Thermal correlation of the spin-½ XY antiferromagnet on the chain with second neighbours at T = 6

The infinite chain with second neighbours has a site at each integer. Sites that differ by 1 share a bond of type 1, and those that differ by 2 share a bond of type 2. Each site has Pauli matrices X, Y, Z, and H is the sum of XᵢXⱼ + YᵢYⱼ over bonds of type 1 and (1/2) XᵢXⱼ + (1/2) YᵢYⱼ over bonds of type 2. Bound ⟨X₁X₂⟩, where spin 1 is on the site at 0 and spin 2 is on the site at 1, in any equilibrium state at temperature T = 6 that has all of H's symmetries.

Bounds are rounded outwards (lower ones down, upper ones up), unless marked "about". Gaps come from the printed numbers.

In equilibrium no local operator a can lower the free energy, which gives the energy–entropy balance ⟨a†[H,a]⟩/T ≥ ⟨a†a⟩ ln(⟨a†a⟩/⟨aa†⟩). The right side is convex, and so at least its tangent (1 + t)⟨a†a⟩ − c⟨aa†⟩ whenever c ≥ eᵗ.

Let spins 3, 4, 5 and 6 be those at positions −1, 2, −2 and 3. Then [H, X₁] = −2iZ₁Y₂ − 2iZ₁Y₃ − iZ₁Y₄ − iZ₁Y₅ and [H, Z₁] = −2iY₁X₂ − 2iY₁X₃ + 2iX₁Y₂ + 2iX₁Y₃ − iY₁X₄ − iY₁X₅ + iX₁Y₄ + iX₁Y₅, and so on. Symmetry, with complex conjugation, reduces the averages needed below to m₁ = ⟨X₁X₂⟩, m₂ = ⟨Z₁Z₂⟩, m₃ = ⟨X₂X₅⟩ and m₄ = ⟨X₂X₃⟩. Each inequality is scaled to whole numbers.

For a lower bound:
a = X₂ − X₁ − iY₁Z₂ + iZ₁Y₂ has ⟨a†a⟩ = 4 − 8m₁ − 4m₂, ⟨aa†⟩ = 4 + 4m₂ and ⟨a†[H,a]⟩ = 8 − 24m₁ − 8m₂ + 8m₃, and with t = 1/2, c = 5/3 gives 3 + 12m₁ + 17m₂ + 2m₃ ≥ 0.
a = Z₂ − iX₁Y₂ + iY₁X₂ − Z₁ has ⟨a†a⟩ = 4 − 8m₁ − 4m₂, ⟨aa†⟩ = 4 + 8m₁ − 4m₂ and ⟨a†[H,a]⟩ = 16 − 40m₁ − 16m₂ + 8m₃, and with t = 1, c = 11/4 gives 17 + 94m₁ − 17m₂ + 4m₃ ≥ 0.
Added with weights 1, 1, these make 20 + 106m₁ + 6m₃ ≥ 0. As no m exceeds 1 in size, m₁ ≥ −13/53, about −0.245.

For an upper bound:
a = X₁X₂ + Y₁Y₂ + Z₁Z₂ has ⟨a†a⟩ = 3 − 4m₁ − 2m₂, ⟨aa†⟩ = 3 − 4m₁ − 2m₂ and ⟨a†[H,a]⟩ = −8m₁ + 8m₃, and with t = 0, c = 1 gives −m₁ + m₃ ≥ 0.
a = X₂ − X₁ + iY₁Z₂ − iZ₁Y₂ has ⟨a†a⟩ = 4 + 4m₂, ⟨aa†⟩ = 4 − 8m₁ − 4m₂ and ⟨a†[H,a]⟩ = −8 − 16m₁ − 8m₂ − 16m₄, and with t = 1/8, c = 17/15 gives −39 − 352m₁ − 311m₂ − 80m₄ ≥ 0.
a = Z₂ + iX₁Y₂ − iY₁X₂ − Z₁ has ⟨a†a⟩ = 4 + 8m₁ − 4m₂, ⟨aa†⟩ = 4 − 8m₁ − 4m₂ and ⟨a†[H,a]⟩ = −16 − 56m₁ + 16m₂ − 8m₃ − 32m₄, and with t = 1/4, c = 9/7 gives −53 − 622m₁ + 53m₂ − 28m₃ − 112m₄ ≥ 0.
The positive operator (1 + X₂X₃)(1 − X₁X₃) gives 1 − 2m₁ + m₄ ≥ 0.
Added with weights 135, 1, 5, 604, these make 300 − 4805m₁ − 46m₂ − 5m₃ − 36m₄ ≥ 0. As no m exceeds 1 in size, m₁ ≤ 387/4805, about 0.081.

Imposing this for every a on k connected sites, at 12 equally spaced t up to ±0.6875, with stationarity and positive density matrices on k + 1 sites, is a semidefinite program. Gaps are relative to the size of a 14-site cluster's uncertified −0.14.
k | shapes of k sites | unknown averages | m₁ ≥ | m₁ ≤ | gap | time
1 | 1 | 4 | −1.000 | 0.502 | 1073% | 0.3 s
2 | 2 | 8 | −0.243 | −0.079 | 117% | 0.2 s
3 | 3 | 70 | −0.177 | −0.109 | 49% | 2 s

At k = 3, the range is [−0.634, 0.662] without the balance inequalities, [−0.295, −0.109] with only the negative t, [−0.177, −0.095] with only the positive t, and [−0.182, −0.108] with four t up to ±0.5625. Leaving out stationarity changes neither end by as much as 0.001. At other temperatures, with the t spaced to suit, it is [−0.043, −0.037] at T = 24, [−0.086, −0.067] at T = 12, [−0.332, −0.137] at T = 3 and [−0.492, −0.125] at T = 3/2.